Exactly solvable pieces for the spin-1/2 Heisenberg model on the line graph of the kagome lattice, J = (1, 1, 1)

Spins 1/2 sit on the infinite line graph of the kagome lattice (a site on each of its bonds, with two sites joined if those bonds meet). Its 2D cell has six sites (A1 to A6), and A2(0,1) is A2 shifted by (0,1) cells. Each cell's 18 bonds form three symmetry classes:
class 1, J₁ = 1: A1–A3, A1–A5, A2–A4, A2–A6, A3–A5, A4–A6 (making triangles)
class 2, J₂ = 1: A1–A2, A1–A2(0,1), A3–A4, A3–A4(1,0), A5–A6(1,0), A5–A6(0,1) (making chains)
class 3, J₃ = 1: A1–A4, A1–A6(0,1), A2–A3, A2–A5(0,−1), A3–A6(1,0), A4–A5(−1,0) (making hexagons)
H = Σ J Sᵢ·Sⱼ counts each bond once, with ħ = 1. Bound the ground-state energy per site, e.

Decimal bounds are rounded outwards (lower ones down, upper ones up). Gaps and percentages come from the printed numbers.

Let cₖ be the mean of ⟨S·S⟩ over class k. The classes have 1, 1 and 1 bonds per site, so e = c₁ + c₂ + c₃. An operator inequality on a small piece, averaged over its symmetry copies, constrains c₁, c₂ and c₃ in any state. Minimizing e under such constraints gives a lower bound. A piece's sites are numbered as listed, and a sum of spins shares its letter with its quantum number.

Single bonds allow −3/4 ≤ c₁, c₂, c₃ ≤ 1/4, so e ≥ −9/4, with the optimum c = (−3/4, −3/4, −3/4).

Stars.
(a) On the six-arm star {A1, A2, A3, A4, A5, A2(0,1), A6(0,1)}, K = S₂+…+S₇ and T = S₁+K give S₁·K = (1/2)T(T+1) − (1/2)K(K+1) − 3/8, with minimum −2 at (K, T) = (3, 5/2) (next −3/2 at (2, 3/2), then −1 at (1, 1/2)). Its bonds 1–3, 1–5 (class 1), 1–2, 1–6 (class 2) and 1–4, 1–7 (class 3) give 2c₁ + 2c₂ + 2c₃ ≥ −2, which the last optimum's −9/2 violates.
By (a), e = (1/2)(2c₁ + 2c₂ + 2c₃) ≥ −1, now at c = (−1/4, −1/4, −1/2).

Simplices.
(b) On the triangle {A1, A2, A4}, T = S₁+S₂+S₃ gives S₁·S₂ + S₁·S₃ + S₂·S₃ = (1/2)T(T+1) − 9/8, with minimum −3/4 at T = 1/2 (next 3/4 at 3/2). Its bonds 2–3 (class 1), 1–2 (class 2) and 1–3 (class 3) give c₁ + c₂ + c₃ ≥ −3/4, which the last optimum's −1 violates.
By (b), e = (c₁ + c₂ + c₃) ≥ −3/4, now at c = (−1/4, 0, −1/2).

Complete multipartite pieces.
(c) On the complete bipartite graph of 2 + 3 sites {A1, A3, A2, A4, A5}, K = S₁+S₂, L = S₃+S₄+S₅ and T = K+L give K·L = (1/2)T(T+1) − (1/2)L(L+1) − (1/2)K(K+1), with minimum −5/2 at (K, L, T) = (1, 3/2, 1/2) (next −1 at (1, 1/2, 1/2) and (1, 3/2, 3/2)). Its bonds 1–5, 2–5 (class 1), 1–3, 2–4 (class 2) and 1–4, 2–3 (class 3) give 2c₁ + 2c₂ + 2c₃ ≥ −5/2, which the last optimum's −3/2 satisfies.
They gain nothing, as c = (−1/4, 0, −1/2) still satisfies all 5 inequalities kept for these pieces. The others aren't listed here.

Pieces with weighted inner bonds.
(d) On the bow tie {A1, A2, A4, A2(0,1), A6(0,1)}, K = S₂+S₃, L = S₄+S₅, M = K+L and T = S₁+M give 2S₁·M + S₄·S₅ + S₂·S₃ = T(T+1) − M(M+1) + (1/2)L(L+1) + (1/2)K(K+1) − 9/4, with minimum −5/2 at (K, L, M, T) = (0, 1, 1, 1/2) and (1, 1, 2, 3/2) (next −3/2 at (0, 0, 0, 1/2) and (1, 1, 1, 1/2)), up to swapping like groups of sites. Its bonds 2–3, 4–5 (class 1), 1–2, 1–4 (class 2) and 1–3, 1–5 (class 3), counted with their weights, give 2c₁ + 4c₂ + 4c₃ ≥ −5/2, which the last optimum's −5/2 just meets.
(e) On the three-triangle windmill {A1, A2, A4, A3, A5, A2(0,1), A6(0,1)}, K = S₂+S₃, L = S₄+S₅, M = S₆+S₇, N = K+L+M and T = S₁+N give 2S₁·N + S₆·S₇ + S₄·S₅ + S₂·S₃ = T(T+1) − N(N+1) + (1/2)M(M+1) + (1/2)L(L+1) + (1/2)K(K+1) − 3, with minimum −13/4 at (K, L, M, N, T) = (0, 0, 1, 1, 1/2), (0, 1, 1, 2, 3/2) and (1, 1, 1, 3, 5/2) (next −9/4), up to swapping like groups of sites. Its bonds 1–4, 1–5, 2–3, 4–5, 6–7 (class 1), 1–2, 1–6 (class 2) and 1–3, 1–7 (class 3), counted with their weights, give 7c₁ + 4c₂ + 4c₃ ≥ −13/4, which the last optimum's −15/4 violates.
By (d) and (e), e = (3/20)(2c₁ + 4c₂ + 4c₃) + (1/10)(7c₁ + 4c₂ + 4c₃) ≥ −3/8 − 13/40 = −7/10, now at c = (−3/20, −7/30, −19/60).

Trial states give upper bounds.
Put A2, A4 and A6 down and A1, A3 and A5 up in every cell. Then 0 of 6, 6 of 6 and 6 of 6 bonds are antiparallel, so c = (1/4, −1/4, −1/4) and e ≤ −1/4 = −0.25.
On each antiparallel bond, with i up and j down, now apply exp(−2iθ SˣᵢSʸⱼ), and write s = sin θ, u = cos θ. These gates commute, and a partner of spin S shortens a site's mean spin by u^(2S). Summing 2S over a site's partners gives m = 4. With g = uᵐ⁻¹, a gated bond's ⟨S·S⟩ is multiplied by gᵢgⱼ + s(gᵢ + gⱼ), and any other's by u^(2S) for each partner that its ends don't share:
  c₁ = (1/4)u⁴
  c₂ = −(1/4)u⁶ − (1/2)su³
  c₃ = −(1/4)u⁶ − (1/2)su³
At s = 0.34, c ≈ (0.1955, −0.3143, −0.3143) and e ≤ −0.4331.
Or isolate the braced square {A1, A3, A2, A5} and the bond {A4, A6}, repeated in every cell. Rotation-averaged ground states make all other bonds vanish. On {A1, A3, A2, A5}, K = S₃+S₄ and T = S₁+S₂+K give S₁·S₂ + S₁·K + S₂·K = (1/2)T(T+1) − (1/2)K(K+1) − 3/4, with minimum −7/4 at (K, T) = (1, 0). So e ≤ (−7/4 − 3/4)/6 = −5/12 < −0.4166.

Each row keeps the pieces above it, except in the last column. Gaps run from the exact fractions above to the −0.4331 of the gated state, relative to its magnitude.
pieces added | inequalities kept for these pieces (the strongest for each left side) | e ≥ | gap | e ≥ from these and single bonds
single bonds | 6 | −2.2500 | 420% | −2.2500
stars | 16 | −1.0000 | 131% | −1.0000
simplices | 2 | −0.7500 | 73% | −0.7500
complete multipartite pieces | 5 | −0.7500 | 73% | −1.2500
pieces with weighted inner bonds | 74 | −0.7000 | 62% | −0.7000
The last column also rests on:
  for complete multipartite pieces, e = (1/2)(2c₁ + 2c₂ + 2c₃) ≥ −5/4
Of the inequalities kept in all rows together, 92 aren't printed above, as no bound in the table needs them.

So −0.7000 ≤ e ≤ −0.4331. The gated state leaves slack 0.3766 in (d) and 2.1041 in (e). Multiplied by 3/20 and 1/10, that is 21% and 79% of the gap of 0.2669. With e ≤ −0.4331, the inequalities above force c₁ ≥ −0.506.

Varying J₃ alone also uses:
  2c₂ ≥ −1, from equal weights on the two-arm star {A1, A2, A2(0,1)}
  2c₃ ≥ −1, from equal weights on the two-arm star {A1, A4, A6(0,1)}
  5c₁ + 4c₂ ≥ −11/4, from weights 2 (1–2, 1–3, 1–4, 1–5) and 1 (4–5) on the 5-site piece {A1, A2, A2(0,1), A3, A5}
  4c₁ + 4c₂ + 2c₃ ≥ −5/2, from weights 2 (1–2, 1–3, 1–4, 1–5) and 1 (2–3, 4–5) on the bow tie {A1, A2, A3, A5, A2(0,1)}
  4c₁ + 7c₂ + 4c₃ ≥ −15/4, from weights 3 (1–2, 1–3, 1–4, 1–5) and 1 (3–4, 3–5, 4–5) on the 5-site piece {A1, A2(0,1), A2, A3, A4}
  4c₁ + 4c₂ + 7c₃ ≥ −15/4, from weights 3 (1–2, 1–3, 1–4, 1–5) and 1 (3–4, 3–5, 4–5) on the 5-site piece {A1, A6(0,1), A2, A3, A4}
The bound is then a broken line:
J₃ | optimal c | e ≥
0 to 4/19 | (−3/20, −1/2, 7/80) | −13/20 + (7/80)J₃
4/19 to 1/2 | (−9/44, −19/44, 1/44) | −7/11 + (1/44)J₃
1/2 to 8/11 | (−13/60, −23/60, −1/20) | −3/5 − (1/20)J₃
8/11 to 1 | (−3/20, −19/60, −7/30) | −7/15 − (7/30)J₃
1 to 7/4 | (−3/20, −7/30, −19/60) | −23/60 − (19/60)J₃
7/4 to 2 | (−3/20, 7/80, −1/2) | −1/16 − (1/2)J₃